Casimir bounds for a Heisenberg magnet on a graph of ten sites and 15 bonds

Site i has spin sᵢ and spin vector Sᵢ (ħ = 1). Enclose the lowest eigenvalue E₀ of
  (a) H = 4S₁·S₂ + 3S₁·S₃ + 3S₁·S₄ + 5S₂·S₅ + 5S₂·S₆ + 3S₃·S₇ + 3S₃·S₈ + 4S₄·S₇ + 4S₄·S₈ + 4S₅·S₆ + 3S₅·S₉ + 5S₆·S₉ + 5S₇·S₁₀ + 4S₈·S₁₀ + 5S₉·S₁₀, with spin 2 on sites 1 and 10; 3/2 on sites 2, 3, 4, 5, 6, 7, 8 and 9
  (b) H = 3S₁·S₂ + 2S₁·S₃ + 2S₁·S₄ + S₂·S₅ + S₂·S₆ + 3S₃·S₇ + 3S₃·S₈ + 3S₄·S₇ + 3S₄·S₈ + 2S₅·S₆ + S₅·S₉ + S₆·S₉ + 2S₇·S₁₀ + 2S₈·S₁₀ + 3S₉·S₁₀, with all spins 1/2

Bounds are rounded outwards (lower ones down, upper ones up). Percentages come from the rounded numbers as printed.

(a) Giving each term its own lowest eigenvalue, E₀ ≥ −243. Larger blocks can do better, and the addition of angular momenta solves some of them.

If the spins of two groups of sites add up to p ≥ q, the scalar product of their spin vectors is at least −q(p + 1). Allowing stars (a site with some of its neighbours), write H as the sum of the left sides in
  S₁·S₃ ≥ −(3/2)·3 = −9/2
  S₇·S₁₀ ≥ −9/2
  2S₂·(S₁ + S₅) ≥ −2·(3/2)·(9/2) = −27/2
  2S₂·(S₁ + S₅ + S₆) ≥ −2·(3/2)·6 = −18
  2S₃·(S₁ + S₇ + S₈) ≥ −18
  3S₄·(S₁ + S₇ + S₈) ≥ −3·(3/2)·6 = −27
  S₅·(S₂ + S₆ + S₉) ≥ −(3/2)·(11/2) = −33/4
  3S₆·(S₂ + S₅ + S₉) ≥ −3·(3/2)·(11/2) = −99/4
  S₇·(S₃ + S₄ + S₁₀) ≥ −(3/2)·6 = −9
  S₈·(S₃ + S₄ + S₁₀) ≥ −9
  2S₉·(S₅ + S₆ + S₁₀) ≥ −18
  3S₁₀·(S₇ + S₈ + S₉) ≥ −3·2·(11/2) = −33
The shared terms add up: 1 + 2 = 3 for S₁·S₃, S₅·S₉; 1 + 1 + 3 = 5 for S₇·S₁₀; 2 + 2 = 4 for S₁·S₂; 2 + 2 + 1 = 5 for S₂·S₅; 2 + 3 = 5 for S₂·S₆, S₉·S₁₀; 2 + 1 = 3 for S₃·S₇, S₃·S₈; 3 + 1 = 4 for S₄·S₇, S₄·S₈; 1 + 3 = 4 for S₅·S₆, S₈·S₁₀; 3 + 2 = 5 for S₆·S₉. So E₀ ≥ −375/2 = −187.5.

Over all pairs of a group with total spin S, Σ Sᵢ·Sⱼ = [S(S+1) − Σ sᵢ(sᵢ+1)]/2. Allowing fully connected groups, write H as the sum of the left sides in
  S₁·S₃ ≥ −9/2
  S₇·S₁₀ ≥ −9/2
  2S₁·(S₂ + S₃ + S₄) ≥ −2·2·(11/2) = −22
  2S₂·(S₁ + S₅ + S₆) ≥ −18
  S₄·(S₁ + S₇ + S₈) ≥ −9
  3S₇·(S₃ + S₄ + S₁₀) ≥ −27
  3S₈·(S₃ + S₄ + S₁₀) ≥ −27
  2S₉·(S₆ + S₁₀) ≥ −27/2
  2S₉·(S₅ + S₆ + S₁₀) ≥ −18
  S₁₀·(S₇ + S₈ + S₉) ≥ −2·(11/2) = −11
  3[S₂·S₅ + S₂·S₆ + S₅·S₆] ≥ 3(3/4 − 3·(15/4))/2 = −63/4
  S₅·S₆ + S₅·S₉ + S₆·S₉ ≥ (3/4 − 3·(15/4))/2 = −21/4
Here 1 + 2 = 3 for S₁·S₃; 1 + 3 + 1 = 5 for S₇·S₁₀; 2 + 2 = 4 for S₁·S₂; 2 + 1 = 3 for S₁·S₄, S₅·S₉; 2 + 3 = 5 for S₂·S₅, S₂·S₆; 1 + 3 = 4 for S₄·S₇, S₄·S₈; 3 + 1 = 4 for S₈·S₁₀, S₅·S₆; 2 + 2 + 1 = 5 for S₆·S₉, S₉·S₁₀. So E₀ ≥ −351/2 = −175.5. Allowing bipartite blocks (two groups with every bond between them) gains nothing.

For an upper bound, take the state with
  S₁ + S₇ + S₈ + S₉ (spin 13/2) and S₃ + S₄ + S₆ + S₁₀ (spin 13/2) coupled to spin 0, with scalar product −195/4
  the singlet S₂·S₅ = −15/4
In a group of sites at its largest spin p, Sᵢ acts as sᵢ/p times the group's spin, and an inner bond gives sᵢsⱼ. A bond between separate factors of the state gives ⟨Sᵢᶻ⟩⟨Sⱼᶻ⟩. This gives ⟨H⟩ = 3·(−45/13) + 3·(−45/13) + 5·(−15/4) + 3·(−135/52) + 3·(−135/52) + 4·(−135/52) + 4·(−135/52) + 5·(−135/52) + 5·(−45/13) + 4·(−45/13) + 5·(−45/13) = −1785/13 ≤ −137.3076.

Hence −175.5 ≤ E₀ ≤ −137.3076, a gap of 28% of the trial energy's depth below the spectrum's mean (at 0).

(b) Term by term, E₀ ≥ −24.

Allowing stars, write H as the sum of the left sides in
  2S₁·S₂ ≥ −2·(1/2)·(3/2) = −3/2
  2S₅·S₆ ≥ −3/2
  S₉·S₁₀ ≥ −(1/2)·(3/2) = −3/4
  S₂·(S₁ + S₅ + S₆) ≥ −(1/2)·(5/2) = −5/4
  2S₃·(S₁ + S₇ + S₈) ≥ −2·(1/2)·(5/2) = −5/2
  2S₄·(S₁ + S₇ + S₈) ≥ −5/2
  S₇·(S₃ + S₄ + S₁₀) ≥ −5/4
  S₈·(S₃ + S₄ + S₁₀) ≥ −5/4
  S₉·(S₅ + S₆ + S₁₀) ≥ −5/4
  S₁₀·(S₇ + S₈ + S₉) ≥ −5/4
Here 2 + 1 = 3 for S₁·S₂, S₃·S₇, S₃·S₈, S₄·S₇, S₄·S₈; 1 + 1 + 1 = 3 for S₉·S₁₀; 1 + 1 = 2 for S₇·S₁₀, S₈·S₁₀. So E₀ ≥ −15.

Allowing fully connected groups, write H as the sum of the left sides in
  2S₁·S₂ ≥ −3/2
  3S₉·S₁₀ ≥ −3·(1/2)·(3/2) = −9/4
  S₁·(S₂ + S₃ + S₄) ≥ −5/4
  S₃·(S₁ + S₇ + S₈) ≥ −5/4
  S₄·(S₁ + S₇ + S₈) ≥ −5/4
  2S₇·(S₃ + S₄ + S₁₀) ≥ −5/2
  2S₈·(S₃ + S₄ + S₁₀) ≥ −5/2
  S₂·S₅ + S₂·S₆ + S₅·S₆ ≥ (3/4 − 3·(3/4))/2 = −3/4
  S₅·S₆ + S₅·S₉ + S₆·S₉ ≥ −3/4
Here 2 + 1 = 3 for S₁·S₂; 1 + 1 = 2 for S₁·S₃, S₁·S₄, S₅·S₆; 1 + 2 = 3 for S₃·S₇, S₃·S₈, S₄·S₇, S₄·S₈. So E₀ ≥ −14. Allowing bipartite blocks gains nothing.

For an upper bound, take 2a + 3b + c + d, where a = (1,2)(3,7)(4,8)(5,6)(9,10), b = (1,2)(3,8)(4,7)(5,6)(9,10), c = (1,2)(3,7)(4,9)(5,6)(8,10), d = (1,2)(3,9)(4,8)(5,6)(7,10) are products of singlets (↑↓ − ↓↑)/√2. Between two of them, Sᵢ·Sⱼ is −3/4 or 3/4 times the overlap if their bonds link i to j in an odd or even number of steps, and otherwise 0. So
  ⟨a|H|a⟩ = (3/4)(−3 − 3 − 3 − 2 − 3) = −21/2
  ⟨a|b⟩ = 1/2, ⟨a|H|b⟩ = (3/8)(−3 − 3 − 3 − 3 − 3 − 2 − 3) = −15/2
  ⟨a|c⟩ = 1/2, ⟨a|H|c⟩ = (3/8)(−3 − 3 − 3 − 2 − 2 − 3) = −6
  ⟨a|d⟩ = 1/2, ⟨a|H|d⟩ = (3/8)(−3 − 3 − 3 − 2 − 2 − 3) = −6
  ⟨b|H|b⟩ = (3/4)(−3 − 3 − 3 − 2 − 3) = −21/2
  ⟨b|c⟩ = 1/4, ⟨b|H|c⟩ = (3/16)(−3 − 3 − 3 − 3 − 3 − 2 − 2 − 2 − 3) = −9/2
  ⟨b|d⟩ = 1/4, ⟨b|H|d⟩ = (3/16)(−3 − 3 − 3 − 3 − 3 − 2 − 2 − 2 − 3) = −9/2
  ⟨c|H|c⟩ = (3/4)(−3 − 3 − 2 − 2) = −15/2
  ⟨c|d⟩ = 1/4, ⟨c|H|d⟩ = (3/16)(−3 − 3 − 3 − 3 − 3 − 2 − 2 − 2 − 3) = −9/2
  ⟨d|H|d⟩ = (3/4)(−3 − 3 − 2 − 2) = −15/2
and ⟨H⟩ = [4·(−21/2) + 12·(−15/2) + 4·(−6) + 4·(−6) + 9·(−21/2) + 6·(−9/2) + 6·(−9/2) − 15/2 + 2·(−9/2) − 15/2]/[4 + 12·(1/2) + 4·(1/2) + 4·(1/2) + 9 + 6·(1/4) + 6·(1/4) + 1 + 2·(1/4) + 1] = −235/19 ≤ −12.3684.

Hence −14 ≤ E₀ ≤ −12.3684, a gap of 13% of the trial energy's depth below the spectrum's mean (at 0). Numerically (uncertified) E₀ ≈ −12.7644, so the lower bound has 76% of the slack.